An electron in a hexagonal nanocrystal with 13 facets

In nm, the crystal is cut out by z ≥ −3, x − z ≤ 5 and 2x + z ≤ 9, with their images under rotations by 60° about z. Bound the lowest eigenvalue λ of the continuum −∇² with hard walls, and the confinement energy 38.1λ/m meV for an effective mass of m = 0.13 electron masses.

Bounds are rounded outwards (lower ones down, upper ones up). Gaps, percentages and energies in meV come from the printed bounds.

facet | copies | corners | area | distance from (0, 0, 1/2) | copies×area/distance
z = −3 | 1 | (−2, −2√3/3, −3), (0, −4√3/3, −3), (2, −2√3/3, −3), (2, 2√3/3, −3), (0, 4√3/3, −3), (−2, 2√3/3, −3) | 8√3 | 7/2 | 16√3/7
x − z = 5 | 6 | (2, −2√3/3, −3), (2, 2√3/3, −3), (14/3, 14√3/9, −1/3), (14/3, −14√3/9, −1/3) | 160√6/27 | 11√2/4 | 1280√3/99
2x + z = 9 | 6 | (14/3, −14√3/9, −1/3), (14/3, 14√3/9, −1/3), (0, 0, 9) | 196√15/27 | 17√5/10 | 3920√3/153

The volume is 28√3/3 + 1760√3/27 + 3332√3/27 = 5344√3/27, and a ball of that volume has a lower level (Faber–Krahn), so λ ≥ 0.5235. A trial state that is constant on scaled copies of the surface gives λ ≤ π²Σ(area/distance)/(3×volume) ≈ π²×70.730/(3×342.82), at most 0.6788.

The section at height z has the area S = 50√3 + 20√3 z + 2√3 z² for −3 ≤ z ≤ −1/3 and 81√3/2 − 9√3 z + √3 z²/2 for −1/3 ≤ z ≤ 9. By Faber–Krahn in the plane it costs at least V = (2.4048255…)²π/S, so the lowest level of −f″ + Vf is a lower bound. With each slab's least V, integrate −f″ + Vf = 0.494f downwards from f(9) = 0:

down to z | largest S | V ≥ | −f′/f
8.5 | 0.2165 | 83.9 | 9.13
8 | 0.8660 | 20.9 | 4.55
7.5 | 1.949 | 9.32 | 3.04
7 | 3.464 | 5.24 | 2.26
6.5 | 5.413 | 3.35 | 1.78
6 | 7.794 | 2.33 | 1.45
5.5 | 10.61 | 1.71 | 1.21
5 | 13.86 | 1.31 | 1.02
4.5 | 17.54 | 1.03 | 0.856
4 | 21.65 | 0.839 | 0.723
3.5 | 26.20 | 0.693 | 0.605
3 | 31.18 | 0.582 | 0.499
2.5 | 36.59 | 0.496 | 0.400
2 | 42.44 | 0.428 | 0.306
1.5 | 48.71 | 0.372 | 0.211
1 | 55.43 | 0.327 | 0.114
0.5 | 62.57 | 0.290 | 0.010
0 | 70.148 | 0.259 | −0.109
−0.5 | 75.44 | 0.240 | −0.253
−1 | 70.148 | 0.259 | −0.428
−1.5 | 55.43 | 0.327 | −0.655
−2 | 42.44 | 0.428 | −1.03
−2.5 | 31.18 | 0.582 | −2.00
−3 | 21.65 | 0.839 | −72

With no node, λ ≥ 0.494. Among states even under x → −x and y → −y, Liu's Crouzeix–Raviart bound (10966 faces) puts the first two levels above 0.528 and 0.962. Given the second, Lehmann–Goerisch turns each Ritz upper bound into a lower one, here with polynomials on 69 tetrahedra:

degree | functions | lower | upper | gap/upper | time
2 | 88 | 0.554 | 0.584 | 5.1% | 20 ms
3 | 300 | 0.5707 | 0.5723 | 0.28% | 40 ms
4 | 716 | 0.57151 | 0.57176 | 0.044% | 0.1 s
6 | 2436 | 0.571647 | 0.571680 | 0.0058% | 0.5 s

With 0.571647 ≤ λ ≤ 0.571680, the energy is 167.536 to 167.547 meV, of which Faber–Krahn proves 92% and the slices 86%. The lowest level that is odd under x → −x lies in [1.1574, 1.1588], by the same method, so it is 171.66 to 172.09 meV higher.